A donor and its image at an impenetrable interface

Let r₁ and r₂ be the distances from z = −3 and z = 3 on the axis. An electron is kept to z > 0, with ψ = 0 on the boundary and H = −½∇² + 0.5/r₁ − 1/r₂ (its own image is neglected), in effective atomic units. Enclose E, the lowest level with L_z = 1, in the 3D continuum.

Bounds are rounded outwards (lower ones down, upper ones up), as are the least and greatest ratios before they are added. Gaps come from the printed numbers.

Removing the wall and the repulsion gives E ≥ −1/8.

With ξ, η = (r₁ ± r₂)/6 and ψ = (x + iy) f(ξ)g(η), 2r₁r₂(H − ε)ψ/ψ = α(ξ) + β(η), where
  αf = (1 − ξ²)f″ − 4ξf′ − (18εξ² + 3ξ)f,
  βg = (η² − 1)g″ + 4ηg′ + (18εη² − 9η)g.
For positive f and g that vanish at the wall, min α + min β ≥ 0 proves E ≥ ε, and max α + max β ≤ 0 proves E ≤ ε, since (H − ε)ψ/ψ then has one sign (Barta). Write ε = −p²/18. Put t = (ξ − 1)/(ξ + 1) in f and η = 1 − t in g, with derivatives in t from now on. The form f = e^(−pξ)(ξ + 1)^σ u(t), with σ = 1.5/p − 2, keeps α bounded. When a quotient's numerator and denominator are expanded in t^j(1 − t)^(n − j), it is a weighted mean of the ratios of their coefficients.

At p = 0.93:
  961αu = −(961t − 1922t² + 961t³)u″ − (1922 − 6240.92t + 744t²)u′ + (2267.0889 + 228t)u,
  u = 19 − t,
  α = (44996.6891 − 4176.0089t + 516t²)/[961(19 − t)],
  with ratios 44996.6891/18259 ≈ 2.464, 85817.3693/35557 ≈ 2.414, 41336.6802/17298 ≈ 2.390.
  βg = −(2t − t²)g″ − (4 − 4t)g′ − (9.8649 − 10.7298t + 0.8649t²)g, and a finite β needs g″(1) = 0,
  g = (1 − t)(16 − 14t + 8t² − t³ − t⁴ + t⁵) = 16 − 30t + 22t² − 9t³ + 2t⁵ − t⁶,
  β = (−37.8384 + 45.7854t − 70.9748t² + 117.8119t³ − 117.7841t⁴ + 34.2702t⁵ + 11.5947t⁶ − 0.8649t⁷)/(16 − 14t + 8t² − t³ − t⁴ + t⁵),
  with ratios −37.8384/16 ≈ −2.365, −219.0834/98 ≈ −2.236, −590.8688/260 ≈ −2.273, −874.6251/389 ≈ −2.248, −764.9205/355 ≈ −2.155, −429.7841/198 ≈ −2.171, −147/63 ≈ −2.333, −18/9 ≈ −2.000.
Since 2.38 − 2.37 > 0, E ≥ −0.04805.

At p = 0.89:
  7921αu = −(7921t − 15842t² + 7921t³)u″ − (15842 − 49024.76t + 4984t²)u′ + (15693.9841 + 1708t)u,
  u = 21 − t,
  α = (345415.6661 − 28850.7441t + 3276t²)/[7921(21 − t)],
  with ratios 345415.6661/166341 ≈ 2.0766, 661980.5881/324761 ≈ 2.0384, 319840.922/158420 ≈ 2.0189.
  βg = −(2t − t²)g″ − (4 − 4t)g′ − (9.7921 − 10.5842t + 0.7921t²)g,
  g = (1 − t)(18 − 16t + 9t² − 3t⁴ + 2t⁵) = 18 − 34t + 25t² − 9t³ − 3t⁴ + 5t⁵ − 2t⁶,
  β = (−40.2578 + 47.1892t − 105.7339t² + 231.9314t³ − 237.7526t⁴ + 56.6632t⁵ + 23.5447t⁶ − 1.5842t⁷)/(18 − 16t + 9t² − 3t⁴ + 2t⁵),
  with ratios −40.2578/18 ≈ −2.2365, −234.6154/110 ≈ −2.1329, −668.0125/291 ≈ −2.2956, −997.9231/435 ≈ −2.2941, −832.605/397 ≈ −2.0972, −459.921/221 ≈ −2.0811, −176/70 ≈ −2.5143, −26/10 ≈ −2.6000.
Since 2.077 − 2.081 < 0, E ≤ −0.04400.

Polynomials fitted to flatten α and β do better, and are checked exactly. Numerical solutions guide the fits and each ε. The ranges are taken at ε ≈ E, and gaps are relative to the free level's binding 1/8 for charge 1. Degree 2 was dropped as too coarse.
degree | range of α | range of β | lower | upper | relative gap | seconds
3 | 3.1e-5 | 1.3 | −0.054 | −0.037 | 0.14 | 0.1
4 | 4.0e-6 | 0.81 | −0.052 | −0.041 | 0.088 | 0.1
6 | 9.3e-8 | 0.040 | −0.04616 | −0.04567 | 0.0039 | 0.1
8 | 3.3e-9 | 0.0020 | −0.045936 | −0.045911 | 2.0e-4 | 0.1
11 | 3.7e-11 | 1.9e-5 | −0.04592364 | −0.04592340 | 1.9e-6 | 0.2
15 | 1.7e-13 | 3.1e-8 | −0.04592351608 | −0.04592351570 | 3.0e-9 | 0.2
α and β approach the separation constants 2.239 and −2.239 (uncertified).

Varying the nucleus's z:
nucleus's z | lower | upper
2.1 | −0.03038 | −0.03037
2.7 | −0.04049 | −0.04048
3 | −0.04593 | −0.04592
4.2 | −0.06539 | −0.06538